Two-dimensional BC¹⁰⁺ at a bond length of 0.4: finding a lower bound with a short, complete proof

An electron moves in the xz plane around two fixed nuclei on the z axis: A, of charge 6, at z = −0.2, and B, of charge 5, at z = 0.2. Its distances are a from A and b from B. E is the ground-state energy. In atomic units, without the constant Coulomb energy between A and B,
  H = −∇²/2 + V, with V = −6/a − 5/b.
A large variational calculation gives E ≈ −85.0044 (computed), and the continuum starts at 0. The task is to prove a lower bound without a basis set.

The configurations are |a − b| ≤ 0.4 ≤ a + b. Let c = (a² + b² − 0.16)/(2ab), the cosine of the angle between the directions to A and B. The lowest state is unique and has no nodes, so it is a function of a and b. With Δ = ∇²,
  |∇a|² = 1, |∇b|² = 1, ∇a·∇b = c, Δa = 1/a, Δb = 1/b.

The local energy of φ = exp(−S) is
  W = Hφ/φ = V + ΔS/2 − |∇S|²/2.
For any state ψ of this form, integration by parts gives ⟨ψ|H − W|ψ⟩ = ∫|∇ψ − ψ∇φ/φ|²/2 ≥ 0, so E ≥ inf W (Barta's inequality). Here S must be finite inside the region. It may have cusps, but no kink across a line, which would add a delta function to W. To be checked by hand, the proof must be short, so allow at most 30 terms in the numerator of W minus a constant, as one fraction in a and b. Limits are for ε → 0⁺. Proved bounds are rounded outwards.

A beam search adds simple terms to S one at a time, within that limit, with constants sized from the variational calculation. At each step it keeps up to three forms of S, judged by their gap to the computed E and the length of the numerator, and in all it tries about 80. The steps below retrace the start of the winning form, and show in hindsight that all but the last fall short of the final bound. Each new term is compared with others that are picked afterwards, from those that do clearly worse, or from the best few of those that are too long for the search.

Start with S = αa + βb, for which
  W = (α − 12)/(2a) + (β − 10)/(2b) − α²/2 − β²/2 − αβc.
A search over simple configurations finds a few that bound inf W from above.
  At a = ε, b = 0.4 + ε (at A), εW tends to C₁ = α/2 − 6, which must not be negative.
  At a = 0.4 + ε, b = ε (at B), εW tends to C₂ = β/2 − 5, which must not be negative.
  At a = 0.45, b = 0.05 (on the axis, on the side of B), W is W₁ = −α²/2 − αβ − β²/2 + 10α/9 + 10β − 340/3.
So inf W ≤ W₁ + 277C₁/9 + 13C₂ = −α²/2 − αβ − β²/2 + 33α/2 + 33β/2 − 363 = −1815/8 − (2α + 2β − 33)²/8. Whatever the coefficients, that is at most −220.

Some candidates for a term γf, with all the coefficients optimized (computed):
  f | terms in the numerator | best γ | inf W
  a/(0.5 + b) | 21 | −8.8 | −158
  b²/(1 + b) | 18 | no gain (meaning under about 1% of what is left to gain)
  1/(a² + b²) | 46 | no gain
  (a − b)⁵ | 48 | no gain
  ln(a + b) | 15 | no gain
  ln(0.05 + ab) | 20 | 1.4 | −118
  ab/(a + b) | 20 | 11 | −107
  (a − b)² | 15 | −5.8 | −96
Another candidate within the limit, ln(1.4 − a + b), does better at this step. But the winning form has f = (a − b)², for which Δf = 8 − 2a/b − 2b/a − 4c, so that S = αa + βb + γ(a − b)².
The winning form has one more term, (a − b)³, which raises inf W to about −87.9 (computed). But no short proof is found beyond this step, so stop here.
This step's optimum has α ≈ 7.72, β ≈ 5.35 and γ ≈ −5.84. To leave room to round the coefficients, aim for E ≥ −97.

Round the coefficients to fractions one at a time, optimizing the rest again. Repeat with larger denominators, and keep the shortest proof found. With S = 15a/2 + 11b/2 − 6(a − b)²,
  ∂S/∂a = 15/2 − 12(a − b)
  ∂S/∂b = 11/2 + 12(a − b)
  ΔS = 15/(2a) + 11/(2b) − 48 + 12a/b + 12b/a + 24c
Multiply W + 97 by D = 200ab, which is positive, one part at a time:
  D(V + 97) = −1000a − 1200b + 19400ab
  DΔS/2 = −192 + 550a + 750b + 2400a² − 4800ab + 2400b²
  D|∇S|²/2 = 225ab(5 − 8a + 8b)² + 3(11 + 24a − 24b)(5 − 8a + 8b)(−4 + 25a² + 25b²) + 25ab(11 + 24a − 24b)²
    = −660 − 384a + 384b + 6429a² + 4042ab + 6429b² + 2400a³ − 7200a²b + 7200ab² − 2400b³ − 14400a⁴ + 57600a³b − 86400a²b² + 57600ab³ − 14400b⁴
  N = D(W + 97) = 468 − 66a − 834b − 4029a² + 10558ab − 4029b² − 2400a³ + 7200a²b − 7200ab² + 2400b³ + 14400a⁴ − 57600a³b + 86400a²b² − 57600ab³ + 14400b⁴
Put a = 2v/5 + w and b = 2/5 − 2v/5 + w, with 0 ≤ v ≤ 1 and w ≥ 0. Then
  25N = 300 − 14624v + 2500w + 192800v² + 62500w² − 325632v³ + 147456v⁴ = 140(1 − 23v)²(1 − v)² + 127(1 − 24v)²(1 − v)² + 227(1 − 24v)²(1 − v)/7 + 4/7 + 35v + 2500w + 95v²/7 + 62500w² + 48v³/7 + 244v⁴
In the final forms, every term is a product of squares and of factors that are nonnegative in the allowed ranges, so W ≥ −97 everywhere, and E ≥ −97.